Bounds without integrals for a well between two plateaus

(a) A particle on the line has H = −d²/dx² + V with V = 4 tanh⁴x + 2 tanh²x + (1/4) tanh x (ħ²/2m = 1). E₀ is its lowest energy. Enclose E₀ between the extremes of local energies.
(b) As in (a), with V = 8 tanh⁴x + 2 tanh²x + (1/4) tanh x.
(c) As in (a), with V = 12 tanh⁴x + 2 tanh²x + (1/4) tanh x.

Bounds are rounded outwards (lower ones down, upper ones up). Gaps and percentages come from the rounded numbers as printed.

(a) Put t = tanh x ∈ (−1, 1), so that t′ = 1 − t² and V = 4t⁴ + 2t² + t/4, which tends to 23/4 on the left and 25/4 on the right.

The positive function φ = exp(−∫W dx) has the local energy U = Hφ/φ = V + W′ − W². Barta's inequality gives E₀ ≥ inf U. If φ has finite energy, its energy is an average of U, so E₀ ≤ sup U too.

With W = bt³ + at, U = −b²t⁶ + (−2ab − 3b + 4)t⁴ + (−a² − a + 3b + 2)t² + t/4 + a, and inf U is largest near a = 1.47 and b = 0.616. For W = 5t³/8 + 23t/16,
  W′ = −15t⁴/8 + 7t²/16 + 23/16 and W² = 25t⁶/64 + 115t⁴/64 + 529t²/256
  U = −25t⁶/64 + 21t⁴/64 + 95t²/256 + t/4 + 23/16
  U − 69/50 = (25/92)(t + 23/50)² + t²(t + 1)(1 − t)(25t²/64 + 1/16) + 217t²/5888 ≥ 0
so E₀ ≥ 69/50 = 1.38.

The same form can make sup U small instead. For W = 3t³/5 + 8t/5,
  W′ = −9t⁴/5 + t²/5 + 8/5 and W² = 9t⁶/25 + 48t⁴/25 + 64t²/25
  U = −9t⁶/25 + 7t⁴/25 − 9t²/25 + t/4 + 8/5
  53/32 − U = 9t⁶/25 − 7t⁴/25 + 9t²/25 − t/4 + 9/160 = (t − 1/2)²[(9/25)t²(t + 1/2)² + (1 − t)(t/10 + 1/5) + 1/40] + 3t²/80 ≥ 0
so E₀ ≤ 53/32 < 1.657. Here W runs from −11/5 to 11/5, so φ decays at both ends.

So 1.380 ≤ E₀ ≤ 1.657, a gap of 18% of the zero-point energy (1.53). Numerically (uncertified) E₀ ≈ 1.5254. On the same scale the lower bound misses it by 9.5%, and the upper by 8.6%.

(b) Put t = tanh x ∈ (−1, 1), so that t′ = 1 − t² and V = 8t⁴ + 2t² + t/4, which tends to 39/4 on the left and 41/4 on the right.

With W = bt³ + at, U = −b²t⁶ + (−2ab − 3b + 8)t⁴ + (−a² − a + 3b + 2)t² + t/4 + a, and inf U is largest near a = 1.80 and b = 1.03. For W = 17t³/16 + 7t/4,
  W′ = −51t⁴/16 + 23t²/16 + 7/4 and W² = 289t⁶/256 + 119t⁴/32 + 49t²/16
  U = −289t⁶/256 + 35t⁴/32 + 3t²/8 + t/4 + 7/4
  U − 17/10 = (5/16)(t + 2/5)² + t²(t + 1)(1 − t)(289t²/256 + 9/256) + 7t²/256 ≥ 0
so E₀ ≥ 17/10 = 1.7.

The same form can make sup U small instead. For W = t³ + 23t/12,
  W′ = −3t⁴ + 13t²/12 + 23/12 and W² = t⁶ + 23t⁴/6 + 529t²/144
  U = −t⁶ + 7t⁴/6 − 85t²/144 + t/4 + 23/12
  99/50 − U = t⁶ − 7t⁴/6 + 85t²/144 − t/4 + 19/300 = (75/304)(t − 38/75)² + t²(t² − 7/12)² + t²/304 ≥ 0
so E₀ ≤ 99/50 = 1.98. Here W runs from −35/12 to 35/12, so φ decays at both ends.

So 1.700 ≤ E₀ ≤ 1.980, a gap of 15% of the zero-point energy (1.86). Numerically (uncertified) E₀ ≈ 1.8535. On the same scale the lower bound misses it by 8.3%, and the upper by 6.8%.

(c) Put t = tanh x ∈ (−1, 1), so that t′ = 1 − t² and V = 12t⁴ + 2t² + t/4, which tends to 55/4 on the left and 57/4 on the right.

With W = bt³ + at, U = −b²t⁶ + (−2ab − 3b + 12)t⁴ + (−a² − a + 3b + 2)t² + t/4 + a, and inf U is largest near a = 2.05 and b = 1.38. For W = 17t³/12 + 2t,
  W′ = −17t⁴/4 + 9t²/4 + 2 and W² = 289t⁶/144 + 17t⁴/3 + 4t²
  U = −289t⁶/144 + 25t⁴/12 + t²/4 + t/4 + 2
  U − 31/16 = −289t⁶/144 + 25t⁴/12 + t²/4 + t/4 + 1/16 = (1/4)(t + 1/2)² + (289/144)t⁴(t + 1)(1 − t) + 11t⁴/144 ≥ 0
so E₀ ≥ 31/16 > 1.937.

The same form can make sup U small instead. For W = 17t³/12 + 13t/6,
  W′ = −17t⁴/4 + 25t²/12 + 13/6 and W² = 289t⁶/144 + 221t⁴/36 + 169t²/36
  U = −289t⁶/144 + 29t⁴/18 − 11t²/18 + t/4 + 13/6
  89/40 − U = (15/56)(t − 7/15)² + (289/144)t²(t² − 2/5)² + (1/180)t²(t + 1)(1 − t) + 209t²/12600 ≥ 0
so E₀ ≤ 89/40 = 2.225. Here W runs from −43/12 to 43/12, so φ decays at both ends.

So 1.937 ≤ E₀ ≤ 2.225, a gap of 14% of the zero-point energy (2.11). Numerically (uncertified) E₀ ≈ 2.1049. On the same scale the lower bound misses it by 8.0%, and the upper by 5.7%.